How much frustration a ferromagnet on the Shastry–Sutherland lattice with centred triangles survives, J = (−0.5, J₂, −0.25, −1)

Spins 1/2 sit on the infinite Shastry–Sutherland lattice with centred triangles. Its 2D cell has eight sites (A1 to A4, B1 to B4), and A2(0,−1) is A2 shifted by (0,−1) cells. Each cell's 22 bonds form four symmetry classes:
class 1, J₁ = −0.5: A1–A2, A1–A2(0,−1), A1–A3, A1–A3(1,0), A2–A4, A2–A4(1,0), A3–A4, A3–A4(0,−1) (making a connected net)
class 2, J₂ > 0: A1–A4, A2–A3(1,1) (making dimers)
class 3, J₃ = −0.25: A1–B3, A2–B1, A3–B2, A4–B4 (spokes, making dimers)
class 4, J₄ = −1: A1–B1, A1–B2, A2–B3(0,1), A2–B4(1,0), A3–B3(−1,0), A3–B4(0,−1), A4–B1, A4–B2 (spokes, making squares)
H = Σ J Sᵢ·Sⱼ counts each bond once, with ħ = 1. Bound J₂*, the largest J₂ at which the fully polarized state is a ground state.

Bounds are rounded outwards (lower ones down, upper ones up), and a tiny safety margin can shift even round values. Gaps come from the printed bounds.

Let p₁, p₂, p₃, p₄ average the singlet projector Π = 1/4 − S·S by class. A cell's energy exceeds the polarized state's by 4p₁ − 2J₂p₂ + p₃ + 8p₄. Three spins obey aΠ₁₂ + bΠ₂₃ ≥ Π₁₃/(1/a + 1/b) for a, b > 0, like conductances in series. The path A1–B2–A4 spans a class-2 bond. Sharing each ferromagnetic coupling among that path's symmetry copies gives 2 to each of its two class-4 bonds. So J₂* ≥ 1/(2 × 1/2) = 1.

To test magnons of long wavelength, tilt the spins by small angles proportional to u = 0, 0, 0, 0, 0, 0, 0, 0 on A1, A2, A3, A4, B1, B2, B3, B4, growing by 1 and 1 per cell along the axes. A bond's Π is then proportional to (Δu)², and by class Σ(Δu)² is 4 × 1² = 4, 4, 0 and 4 × 1² = 4. So J₂* ≤ (0.5 × 4 + 4)/4 = 3/2 = 1.5.

A search for compact bound states of two, three or four magnons found none that beats one magnon.

Spread the coefficients of 4p₁ − 2J₂p₂ + p₃ + 8p₄ over a cluster to make an operator W, perhaps with added terms whose weights cancel over equivalent places. If W ≥ 0, then summing its symmetry copies shows that no state lies below the polarized one, so J₂* ≥ J₂. Here is one of 12 clusters tried with tuned weights, the best trade-off of bound and simplicity in its size range:
I, a triangle with three of its nine neighbours: A1, A4, B1, A3, B3, B4
The table has the best J₂ at which a search by Newton's method certified each, to 0.001, with the number of free weights in brackets.
cluster | sites | equal weights | tuned weights | added pair terms | added four-site terms | gap relative to 1.500 | seconds
I | 6 | 1.499 | none free | none free | none free | 0.067% | <0.1

At J₂ = 1.49, number the sites of I from 1 to 6 and share out these weights evenly:
Π, class 1, total 4: 4 over 1–4, 2–4
Π, class 2, total −2.98: −2.98 over 1–2
Π, class 3, total 1: 1 over 1–5, 2–6
Π, class 4, total 8: 8 over 1–3, 2–3
Interval Cholesky factorization proves W ≥ 0.0098 outside the polarized multiplet, where it vanishes, so J₂* ≥ 1.49. The table's 1.499 comes from a separate certificate at that J₂, with equal weights.

The best lower bound is the table's entry for I with equal weights, whose certificate isn't printed. So 1.499 ≤ J₂* ≤ 1.500. The two sides are only 0.001 apart.